27 particles with the Yukawa repulsion exp(−5r)/r in a periodic 3D cell

27 identical classical particles lie in a periodic cell of volume 27, which is a 1 : 1 : 2 box. They and their images interact by v(r) = exp(−5r)/r. Enclose e₀, the least value of the energy per particle e.

Bounds, including those on the frustration, are rounded outwards (lower ones down, upper ones up). Gaps come from the printed bounds.

The edges are 2.381, 2.381, 4.762, and the wave exp(2πik·x) with indices (n₁ n₂ n₃) has k² = q/22.679, where q = 4n₁² + 4n₂² + n₃². Take Ewald's split v = s + w with s = ∫ exp(−τr²) exp(−6.25/τ) dτ/√(πτ) over τ > π, and let a hat denote the Fourier transform. Then e = b + ½ Σ s(r) + ½ Σ m ŵ(k). The first sum is over a particle's partners and images, averaged over particles, and the second over k ≠ 0, with m = |Σ exp(2πik·x)|²/729. The constant is b = [ŵ(0) − w(0)]/2 = 0.012788. Both sums are nonnegative, so e₀ ≥ 0.01278.

A Bravais lattice fits if its reciprocal basis has integer indices with determinant ±27. The best found are:
basis | q | first three r (partners) | ½ Σ s | ½ Σ m ŵ | e, at most
(1 1 4) (2 −1 −2) (1 −2 3) | 24, 24, 29 | 1.043 (2), 1.076 (2), 1.109 (2) | 0.00571 | 0.00289 | 0.02139
(2 −1 −1) (1 1 4) (2 2 −1) | 21, 24, 33 | 0.99 (2), 1.091 (4), 1.122 (2) | 0.006512 | 0.003215 | 0.02252
(2 −1 −2) (1 2 2) (0 2 −3) | 24, 24, 25 | 0.986 (2), 1.043 (2), 1.076 (2) | 0.00678 | 0.00319 | 0.02276
(1 −2 0) (1 1 4) (2 2 −1) | 20, 24, 33 | 0.95 (2), 1.076 (2), 1.119 (2) | 0.0073193 | 0.0034534 | 0.02357
None of 304 numerical descents beats the first.

Following Delsarte and Yudin, move a function g(x) = Σ g_k cos(2πk·x)/27 from the first sum to the second. Both stay nonnegative if g lies below s summed over images and g_k ≥ −ŵ(k), and the bound rises by [g₀ − g(0)]/2. Linear programs find g, and Taylor bounds on boxes prove the inequality. Gaps are relative to the 0.00860 between b and the upper bound. Unused waves have g_k = 0, so their ½ Σ m ŵ is dropped, which is listed for the best trial on the same scale. The relaxed (dual) optimum can give an unused wave an impossible m ≤ −0.002, and the first with k² < 5.5 is named.
q up to | waves | lower bound | gap | dropped | violated | seconds
8 | 28 | 0.01330 | 94% | 34% | m(0 0 3) = −0.76 | 0.3
16 | 60 | 0.01647 | 57% | 34% | m(1 1 3) = −0.24 | 0.4
25 | 150 | 0.01817 | 37% | 12% | m(2 1 4) = −0.084 | 0.8
53 | 418 | 0.02061 | 9.1% | under 0.1% | m(3 1 4) = −0.18 | 1.6
81 | 790 | 0.02077 | 7.2% | under 0.1% | m(3 3 4) = −0.11 | 3.1
109 | 1228 | 0.02079 | 7.0% | under 0.1% | m(2 2 9) = −0.081 | 5.9
So 0.02079 ≤ e₀ ≤ 0.02139.

Some waves of the best certificate, with m averaged over those related by symmetry (uncertified; 0 means zero within the solvers' tolerance):
indices | number | q | k | ŵ | ŵ + g_k | m, relaxed | m, trial
(0 0 1) | 2 | 1 | 0.210 | 0.0560 | 0.0776 | 0 | 0
(0 0 2) | 2 | 4 | 0.420 | 0.0309 | 0.0442 | 0 | 0
(1 0 0) | 4 | 4 | 0.420 | 0.0309 | 0.0432 | 0 | 0
(0 0 4) | 2 | 16 | 0.840 | 0.00354 | 0.00388 | 0 | 0
(1 1 3) | 8 | 17 | 0.866 | 0.00299 | 0.00240 | 0 | 0
(2 0 1) | 8 | 17 | 0.866 | 0.00299 | 0.00199 | 0 | 0
(1 0 4) | 8 | 20 | 0.939 | 0.00180 | 0.00116 | 0 | 0
(2 0 2) | 8 | 20 | 0.939 | 0.00180 | 0.00067 | 0 | 0
(2 1 0) | 8 | 20 | 0.939 | 0.00180 | 0.00033 | 0 | 0
(2 1 1) | 16 | 21 | 0.962 | 0.00152 | 0.00019 | 0 | 0
(1 1 4) | 8 | 24 | 1.029 | 0.000926 | 0.00022 | 0 | 0.25
(2 1 2) | 16 | 24 | 1.029 | 0.000926 | 0 | 0.080 | 0.13
(0 0 5) | 2 | 25 | 1.050 | 0.000786 | 0.00016 | 0 | 0
(2 0 3) | 8 | 25 | 1.050 | 0.000786 | 0 | 0.22 | 0
(1 0 5) | 8 | 29 | 1.131 | 0.000410 | 0 | 0.069 | 0
(2 1 3) | 16 | 29 | 1.131 | 0.000410 | 0 | 0.20 | 0.13
(2 0 4) | 8 | 32 | 1.188 | 0.000253 | 0 | 0.18 | 0
(2 2 0) | 4 | 32 | 1.188 | 0.000253 | 0 | 0.21 | 0
(1 1 5) | 8 | 33 | 1.206 | 0.000216 | 0 | 0.059 | 0.25
(2 2 1) | 8 | 33 | 1.206 | 0.000216 | 0 | 0.17 | 0.25
Over all waves, and from unrounded values, the trial's ½ Σ (ŵ + g_k) m is 49% of the gap, with 36% from (1 1 4), and its pairs' s − g is the rest.

The infinite fcc crystal has e = 0.020628. This cell provably frustrates it, by between 0.00016 and 0.00077 per particle.